Ground state of a quantum tree with six Dirichlet ends

The wires are AC, BE, CF, DG, GH, IJ, CO, FO, FO, IO of length 1; AB, AD, GI, BO, DO of length 2. On each, the Hamiltonian is −d²/dx². At an end marked O, ψ = 0. At the vertices A to J, ψ is continuous and its outgoing slopes add up to zero. Bound the lowest level λ₁.

Bounds are rounded outwards (lower ones down, upper ones up), and the tabulated energies are rounded up. Gaps come from the printed bounds.

The total length is 20, and cutting BE, GH or IJ would isolate a part from O, so rearrangement onto an interval with one free end gives λ₁ ≥ π²/1600 ≥ 0.00616.

The torsion function w solves −w″ = 1. Its vertex values, named after the vertices, obey Σ(own − neighbour's)/ℓ = Σℓ/2, summed over a vertex's wires, of lengths ℓ:

4A − B − 2C − D = 5
−A + 4B − 2E = 5
−2A + 6C − 2F = 3
−A + 4D − 2G = 5
−2B + 2E = 1
−2C + 6F = 3
−2D + 5G − 2H − I = 4
−2G + 2H = 1
−G + 5I − 2J = 4
−2I + 2J = 1

So (A, B, C, D, E, F, G, H, I, J) = (540, 552, 273, 592, 599, 138, 679, 726, 383, 430)/94.

wire | ℓ | w, with x from the first end | maximum | ∫w | ∫w²
AB | 2 | 270/47 + 50x/47 − x²/2 | 6.311 at x = 50/47 | 12.2837 | 75.492
AC | 1 | 270/47 − 110x/47 − x²/2 | 270/47 at A | 4.4078 | 20.102
AD | 2 | 270/47 + 60x/47 − x²/2 | 6.560 at x = 60/47 | 12.7092 | 80.858
BE | 1 | 276/47 + x − x²/2 | 6.372 at E | 6.2057 | 38.533
CF | 1 | 273/94 − 44x/47 − x²/2 | 2.904 at C | 2.2695 | 5.324
DG | 1 | 296/47 + 67x/47 − x²/2 | 7.223 at G | 6.8440 | 46.913
GH | 1 | 679/94 + x − x²/2 | 363/47 at H | 7.5567 | 57.127
GI | 2 | 679/94 − 27x/47 − x²/2 | 7.223 at G | 11.9645 | 73.272
IJ | 1 | 383/94 + x − x²/2 | 215/47 at J | 4.4078 | 19.451
BO | 2 | 276/47 − 91x/47 − x²/2 | 276/47 at B | 6.5390 | 27.171
CO | 1 | 273/94 − 113x/47 − x²/2 | 2.904 at C | 1.5355 | 3.062
DO | 2 | 296/47 − 101x/47 − x²/2 | 296/47 at D | 6.9645 | 30.907
FO | 1 | 69/47 − 91x/94 − x²/2 | 69/47 at F | 0.8174 | 0.849
FO | 1 | 69/47 − 91x/94 − x²/2 | 69/47 at F | 0.8174 | 0.849
IO | 1 | 383/94 − 168x/47 − x²/2 | 4.074 at I | 2.1206 | 5.882

For a positive function, the least value of −w″/w is a lower bound (Barta), so λ₁ ≥ 1/max w ≥ 0.1294. As a trial state, w gives λ₁ ≤ ∫w/∫w² ≈ 87.443/485.79, at most 0.1801.

A bound on λ₂ comes from the trace of the Green function. Between vertices it is the inverse R of the conductance matrix, and 188R has the lower triangle

A: 160
B: 80 228
C: 60 30 93
D: 64 32 24 176
E: 80 228 30 32 416
F: 20 10 31 8 10 73
G: 48 24 18 132 24 6 240
H: 48 24 18 132 24 6 240 428
I: 16 8 6 44 8 2 80 80 152
J: 16 8 6 44 8 2 80 80 152 340

Setting ψ = 0 at all vertices lowers no level, and reduces Σ1/λₙ by T = Σℓ(Rᵤᵤ + Rᵤᵥ + Rᵥᵥ)/3 = (936 + 313 + 800 + 872 + 197 + 548 + 908 + 944 + 644 + 456 + 93 + 352 + 73 + 73 + 152)/564 = 7361/564. It leaves the lowest levels π²/4 and π²/4. So 1/λ₁ ≤ T + 4/π², or λ₁ ≥ 0.07431, and 1/λ₂ ≤ T + 8/π² − 1/0.1801, or λ₂ ≥ 0.12. That fails to clear 0.1801.

Grounding one more vertex (ψ = 0 there) gives a lowest level of at most λ₂. The new torsion function peaks at 6 for A, 135/19 for B, 222/31 for C, 115/22 for D, 7.356 for E, 7.603 for F, 113/20 for G, 5.939 for H, 117/19 for I and 113/17 for J. With D grounded it has A = 38/11, B = 52/11, C = 45/22, E = 115/22, F = 13/11, G = 5/2, H = 3, I = 5/2, J = 3 and peaks at E, so Barta gives λ₂ ≥ 0.191.

The energy of w is 87.443/485.79 ≈ 0.1800, and its variance is 20/485.79 − 0.1800² ≈ 0.00877. Temple's bound is 0.1800 − 0.00877/(0.191 − 0.1800), which leaves nothing. Each further step solves −v″ = w and replaces w by v. The table gives its energy and variance, and Temple's bound both with λ₂ ≥ 0.191 and with λ₂ ≥ 0.286, which an exact count of levels proves.

step | upper | variance | lower, with 0.191 | with 0.286 | smaller gap/upper | time so far
1 | 0.1801 | 0.00877 | no bound | 0.0972 | 46% | <1 ms
2 | 0.1755 | 0.000112 | 0.1682 | 0.1744 | 0.63% | 3 ms
3 | 0.175188 | 1.31×10⁻⁵ | 0.17435 | 0.17506 | 0.073% | 6 ms
4 | 0.175123791 | 4.1404×10⁻⁶ | 0.174862 | 0.175086 | 0.022% | 8 ms